An electron and two charges in a hard spheroid

Let r₁ and r₂ be the distances from z = −0.25 and z = 0.25 on the axis. An electron is kept to r₁ + r₂ < 2.5, with ψ = 0 on the boundary and H = −½∇² + 1/r₁ − 3/r₂, in effective atomic units. Enclose E, the lowest level with L_z = 1, in the 3D continuum.

Bounds are rounded outwards (lower ones down, upper ones up), as are the least and greatest ratios before they are added. Gaps come from the printed numbers.

Removing the wall and the repulsion gives E ≥ −9/8.

With ξ, η = (r₁ ± r₂)/0.5 and ψ = (x + iy) f(ξ)g(η), 2r₁r₂(H − ε)ψ/ψ = α(ξ) + β(η), where
  αf = (1 − ξ²)f″ − 4ξf′ − (0.125εξ² + ξ)f,
  βg = (η² − 1)g″ + 4ηg′ + (0.125εη² − 2η)g.
For positive f and g that vanish at the wall, min α + min β ≥ 0 proves E ≥ ε, and max α + max β ≤ 0 proves E ≤ ε, since (H − ε)ψ/ψ then has one sign (Barta). Put ξ = 1 + 4t in f and η = 1 − 2t in g, with derivatives in t from now on. When a quotient's numerator and denominator are expanded in t^j(1 − t)^(n − j), it is a weighted mean of the ratios of their coefficients.

At ε = 3.3:
  αf = −(½t + t²)f″ − (1 + 4t)f′ − (1.4125 + 7.3t + 6.6t²)f, and a finite α needs f″(1) = −(10/3)f′(1),
  f = (1 − t)(44 − 27t − 9t² + 8t³ − t⁴) = 44 − 71t + 18t² + 17t³ − 9t⁴ + t⁵,
  α = (8.85 + 17.9375t − 61.5875t² + 35.6t³ + 42.4125t⁴ − 45.5t⁵ + 6.6t⁶)/(44 − 27t − 9t² + 8t³ − t⁴),
  with ratios 8.85/44 ≈ 0.201, 71.0375/237 ≈ 0.300, 160.85/516 ≈ 0.312, 145.625/582 ≈ 0.250, 91.8125/359 ≈ 0.256, 42.5625/115 ≈ 0.370, 4.3125/15 ≈ 0.288.
  βg = −(t − t²)g″ − (2 − 4t)g′ − (1.5875 − 2.35t − 1.65t²)g,
  g = 11 − 9t + 2t²,
  β = (0.5375 − 7.8625t + 13.825t² − 10.15t³ + 3.3t⁴)/(11 − 9t + 2t²),
  with ratios 0.5375/11 ≈ 0.049, −5.7125/35 ≈ −0.163, −6.5375/41 ≈ −0.159, −3.9375/21 ≈ −0.188, −0.35/4 ≈ −0.088.
Since 0.20 − 0.19 > 0, E ≥ 3.3.

At ε = 3.7:
  αf = −(½t + t²)f″ − (1 + 4t)f′ − (1.4625 + 7.7t + 7.4t²)f,
  f = (1 − t)(24 − 9t − 13t² + 8t³ − t⁴) = 24 − 33t − 4t² + 21t³ − 9t⁴ + t⁵,
  α = (−2.1 + 5.3625t + 1.7125t² − 42t³ + 76.0625t⁴ − 51.5t⁵ + 7.4t⁶)/(24 − 9t − 13t² + 8t³ − t⁴),
  with ratios −2.1/24 ≈ −0.0875, −7.2375/135 ≈ −0.0536, −2.975/302 ≈ −0.0099, −23.525/346 ≈ −0.0680, −17.5375/215 ≈ −0.0816, −4.3125/69 ≈ −0.0625, −5.0625/9 ≈ −0.5625.
  βg = −(t − t²)g″ − (2 − 4t)g′ − (1.5375 − 2.15t − 1.85t²)g,
  g = 8 − 6t + t²,
  β = (−0.3 − 3.575t + 10.3625t² − 8.95t³ + 1.85t⁴)/(8 − 6t + t²),
  with ratios −0.3/8 ≈ −0.0375, −4.775/26 ≈ −0.1837, −2.1625/31 ≈ −0.0698, −0.15/16 ≈ −0.0094, −0.6125/3 ≈ −0.2042.
Since −0.009 − 0.009 < 0, E ≤ 3.7.

Polynomials fitted to flatten α and β do better, and are checked exactly. Numerical solutions guide the fits and each ε. The ranges are taken at ε ≈ E, and gaps are relative to the rise 4.63 above the free level for charge 3. Degree 3 gave no enclosure.
degree | range of α | range of β | lower | upper | relative gap | seconds
2 | 5.1 | 0.061 | 3.2 | 9.7 | 1.4 | 0.09
4 | 0.096 | 5.4e-5 | 3.44 | 3.58 | 0.030 | 0.1
6 | 0.0064 | 6.2e-7 | 3.5035 | 3.5123 | 0.0019 | 0.1
8 | 5.4e-4 | 1.6e-9 | 3.50820 | 3.50888 | 1.5e-4 | 0.1
11 | 1.7e-5 | 4.1e-14 | 3.508539 | 3.508562 | 5.0e-6 | 0.2
15 | 1.4e-7 | 3.0e-16 | 3.50855060 | 3.50855079 | 4.1e-8 | 0.2
α and β approach the separation constants 0.09997 and −0.09997 (uncertified).

Varying the wall's ξ:
wall's ξ | lower | upper
3.8 | 7.7567 | 7.7568
5 | 3.5085 | 3.5086
6.6 | 1.3473 | 1.3475
8.2 | 0.4544 | 0.4545